Consistent marginals for the spin-½ XXZ sawtooth chain

Each cell n ∈ ℤ has spins aₙ and bₙ of length ½ (ħ = 1), and

H = Σₙ [aˣₙbˣₙ + aʸₙbʸₙ + bˣₙaˣₙ₊₁ + bʸₙaʸₙ₊₁ − 0.5 (aᶻₙbᶻₙ + bᶻₙaᶻₙ₊₁) − 2 (aˣₙaˣₙ₊₁ + aʸₙaʸₙ₊₁) + aᶻₙaᶻₙ₊₁].

Bound the ground-state energy per cell, e, by requiring a cluster's density matrix to look translation invariant.

Gaps and percentages come from the printed, rounded numbers, unless stated otherwise.

On the consecutive sites a₁, b₁, a₂, b₂, a₃, b₃ (written a₁…b₃), sharing each term equally among its copies gives

K = (1/3) (aˣ₁bˣ₁ + aʸ₁bʸ₁ + aˣ₂bˣ₂ + aʸ₂bʸ₂ + aˣ₃bˣ₃ + aʸ₃bʸ₃) + (1/2) (bˣ₁aˣ₂ + bʸ₁aʸ₂ + bˣ₂aˣ₃ + bʸ₂aʸ₃ + aᶻ₁aᶻ₂ + aᶻ₂aᶻ₃) − (1/6) (aᶻ₁bᶻ₁ + aᶻ₂bᶻ₂ + aᶻ₃bᶻ₃) − (1/4) (bᶻ₁aᶻ₂ + bᶻ₂aᶻ₃) − (aˣ₁aˣ₂ + aʸ₁aʸ₂) − (aˣ₂aˣ₃ + aʸ₂aʸ₃),

whose translates add up to H. The sectors of K begin at −1.29333 for total Sᶻ = 0 (20 states), −1.247 for ±1 (15), −1.022 for ±2 (6) and 0 for ±3 (1). So e ≥ −1.2934 (bounds are verified and rounded outwards). Averaged over translations, the true state has the same reduced density matrix (marginal) on a₁…b₂ and a₂…b₃, and minimizing ⟨K⟩ under that condition raises the bound to −1.2421. To see what matters, each row below requires one more operator to have the same mean on all its copies in the cluster. Each was picked for its gain and simplicity, from up to 13 tried at that step.

operator | copies' means in the previous optimal density matrix | e ≥ | part of the full gain so far | lost if only this row is dropped (from unrounded values)
aᶻₙbᶻₙ | −0.072, −0.009, −0.049 | −1.2796 | 27% | 7%
bˣₙaˣₙ₊₁ + bʸₙaʸₙ₊₁ | −0.234, −0.312 | −1.2649 | 56% | 37%
aˣₙbˣₙ + aʸₙbʸₙ | −0.284, −0.261, −0.268 | −1.2531 | 79% | 25%
aˣₙbˣₙ₊₁ + aʸₙbʸₙ₊₁ | −0.300, −0.233 | −1.2450 | 94% | 21%
aˣₙaˣₙ₊₁ + aʸₙaʸₙ₊₁ | 0.319, 0.329 | −1.2448 | 95% | 6%
aᶻₙaᶻₙ₊₁ | −0.088, −0.083 | −1.2421 | 100% | 5%

The multipliers of these conditions add terms that cancel between translates. Rounded, they give the certificate

K′ = −0.5 (aˣ₁bˣ₁ + aʸ₁bʸ₁) + 1.5 (aˣ₂bˣ₂ + aʸ₂bʸ₂) + bˣ₁aˣ₂ + bʸ₁aʸ₂ + 0.25 aᶻ₁bᶻ₁ − 0.75 aᶻ₂bᶻ₂ − 0.25 bᶻ₁aᶻ₂ − 0.25 bᶻ₂aᶻ₃ − 1.75 (aˣ₁aˣ₂ + aʸ₁aʸ₂) − 0.25 (aˣ₂aˣ₃ + aʸ₂aʸ₃) − 0.5 aᶻ₁aᶻ₂ + 1.5 aᶻ₂aᶻ₃ − 0.5 (aˣ₁bˣ₂ + aʸ₁bʸ₂) + 0.5 (aˣ₂bˣ₃ + aʸ₂bʸ₃).

The sectors of K′ begin at −1.24502 for total Sᶻ = 0, −1.206 for ±1, −1.063 for ±2 and 0 for ±3. So e ≥ −1.2451. The last row's −1.2421 uses the multipliers before rounding, in a separate certificate.

Matrix-product states of bond dimension χ give e ≤ −1.158 (χ = 2), −1.171 (χ = 4) and −1.173 (χ = 8 to 32). The best product state found has −1.000, so the correlation energy is about 0.173. The table's three lower bounds impose no condition, equal means for the terms of H, and equal marginals. The gap from the third to −1.173 is given relative to the correlation energy.

best cluster tried of each length | states | no condition | terms of H | marginals | gap | time
a₁b₁a₂ | 8 | −1.5 | −1.5 | −1.5 | 189% | 0.03 s
a₁…b₂ | 16 | −1.5 | −1.5 | −1.5 | 189% | 0.04 s
a₁…a₃ | 32 | −1.293 | −1.255 | −1.255 | 47% | 0.05 s
a₁…b₃ | 64 | −1.2934 | −1.253 | −1.2421 | 40% | 0.08 s
b₁…b₄ | 128 | −1.271 | −1.240 | −1.212 | 23% | 0.1 s
a₁…b₄ | 256 | −1.259 | −1.214 | −1.212 | 23% | 0.3 s
b₁…b₅ | 512 | −1.244 | −1.209 | −1.197 | 14% | 2 s

Hence −1.197 ≤ e ≤ −1.173. The lower bound comes from the marginals on b₁…b₅, by a separate certificate that is not printed. On b₁…b₅, operators outside H close 33% of the gap left at −1.209.

uncertified mean | optimum on 6 spins | on 9 | trial state
aˣₙbˣₙ + aʸₙbʸₙ | −0.275 | −0.258 | −0.260
bˣₙaˣₙ₊₁ + bʸₙaʸₙ₊₁ | −0.261 | −0.258 | −0.260
aᶻₙbᶻₙ | −0.045 | −0.028 | −0.028
bᶻₙaᶻₙ₊₁ | −0.017 | −0.028 | −0.028
aˣₙaˣₙ₊₁ + aʸₙaʸₙ₊₁ | 0.325 | 0.312 | 0.301
aᶻₙaᶻₙ₊₁ | −0.086 | −0.085 | −0.080
aˣₙbˣₙ₊₁ + aʸₙbʸₙ₊₁ | −0.261 | −0.238 | −0.232

The optimum has entropy under 0.01 bits on a₁…b₃ but 1.51 on a₁…b₂, a drop that no translation-invariant state can have. On b₁…b₅ the drop is 0.79 bits.

With coefficient g on O = aᶻₙaᶻₙ₊₁, equal marginals within a₁…b₄ and freshly optimized trial states with χ ≤ 16 give:

g | e ≥ | e ≤ | product state | gap | ⟨O⟩ at the optimum | in the trial state
0.25 | −1.153 | −1.119 | −1.000 | 29% | −0.070 | −0.065
0.5 | −1.171 | −1.136 | −1.000 | 26% | −0.075 | −0.070
1 | −1.212 | −1.173 | −1.000 | 23% | −0.086 | −0.080
1.5 | −1.257 | −1.215 | −1.000 | 20% | −0.097 | −0.089
2 | −1.309 | −1.262 | −1.000 | 18% | −0.109 | −0.098